Stability against breakup of a trion on a neutral donor with hole mass 3 and electron mass 1

Five point charges move in continuous three-dimensional space, with H = Σ pᵢ²/2mᵢ + Σᵢ<ⱼ qᵢqⱼ/rᵢⱼ and ħ = 1. Particles 1 to 5 have charges +1, +1, −1, −1, −1 and masses ∞, 3, 1, 1, 1. E is the bottom of the spectrum. No exclusion principle is imposed, as if identical particles were bosons or all had different internal states. Labels such as 13 name groups of particles. Is there a bound state, and by how much?

All bounds are rounded outwards (lower ones down, upper ones up). Percentages come from the printed numbers and, except the first trial function's, are rounded down.

By the HVZ theorem the continuum starts at the lowest breakup into two fragments. A trial energy proves binding only against lower bounds on those. A fragment with no attraction counts as 0, and a pair with attraction −g/r and ν = 1/mᵢ + 1/mⱼ has −g²/(2ν). Triples are bounded below by a verified local energy (Barta) or by their pairs, and quadruples by a splitting into triples or by H₂'s clamped-nuclei curve. Upper bounds come from Gaussians or from their own breakups. Rounded outwards:
13, 14, 15: g = 1, ν = 1, energy −0.5
23, 24, 25: g = 1, ν = 4/3, energy −0.375
123, 124, 125: [−0.50494, −0.50285], at least 0.57% below its pair 13
134, 135, 145: [−0.53050, −0.52774], at least 5.5% below its pair 13
234, 235, 245: [−0.39500, −0.39213], at least 4.5% below its pair 23
1234, 1235, 1245: [−1.03800, −0.93535]
1345: [−0.75114, −0.52774]
2345: [−0.56336, −0.39213]

The breakups, up to symmetry, are:
fragments | their charges | energy
1234 + 5 | 0, −1 | [−1.03800, −0.93535]
134 + 25 | −1, 0 | [−0.90550, −0.90274]
234 + 15 | −1, 0 | [−0.89500, −0.89213]
1345 + 2 | −2, +1 | [−0.75114, −0.52774]
123 + 45 | +1, −2 | [−0.50494, −0.50285]
2345 + 1 | −2, +1 | [−0.56336, −0.39213]
345 + 12 | −3, +2 | 0
The lowest is 1234 + 5.

A first trial function is exp(−Σ aᵢⱼrᵢⱼ²), with a₁₃ = a₁₄ = a₁₅ = 0.071, a₂₃ = a₂₄ = a₂₅ = 0.047 and the rest zero. Its kinetic energy is (3/2)Σaν ≈ (3/2)(3 × 0.071 × 1 + 3 × 0.047 × 4/3) ≈ 0.602. Each ⟨1/r⟩ is √(8/(πΩ)), where Ω is the pair's resistance in a network of conductances aᵢⱼ: Ω₁₂ = 11.79, Ω₁₃ = Ω₁₄ = Ω₁₅ = 10.34, Ω₂₃ = Ω₂₄ = Ω₂₅ = 12.74, Ω₃₄ = Ω₃₅ = Ω₄₅ = 16.95. The potential energy is 0.4647 − 3 × 0.4963 − 3 × 0.4471 + 3 × 0.3876 ≈ −1.203. The total, about −0.601, is 42% short of −1.03800.

Sums of such Gaussians, symmetrized and with every aᵢⱼ locally optimized as a random search adds terms, under a growing cap on their widths, give in ball arithmetic the upper bounds U. Margins are relative, and rounded down.
Gaussians | U | margin below −1.03800 | below −0.93535 (no proof) | seconds
1 | −0.822 | −20.9% | −12.2% | 0.03
4 | −0.953 | −8.19% | 1.88% | 0.1
12 | −0.998 | −3.86% | 6.69% | 0.7
35 | −1.00933 | −2.77% | 7.90% | 2.4
100 | −1.01166 | −2.54% | 8.15% | 8.1
300 | −1.01201 | −2.51% | 8.19% | 42

The best U is 0.077 below the fragments' own upper bound, but two upper bounds prove nothing. Binding stays unproved until 1234 + 5 can be shown to lie above −1.01201. A separate splitting of H into triples gives E ≥ −1.7384, so the binding energy is at most 0.804.

In the last trial state (⟨1/r⟩ is rounded so as to raise the energy, and ⟨r⟩ is uncertified):
pairs | qᵢqⱼ | ⟨1/r⟩ | ⟨r⟩ | ⟨r⟩ of the pair alone
12 | +1 | 0.49098 | 2.42 | –
13, 14, 15 | −1 | 0.65050 | 2.49 | 1.50
23, 24, 25 | −1 | 0.54675 | 2.79 | 2.00
34, 35, 45 | +1 | 0.35894 | 3.69 | –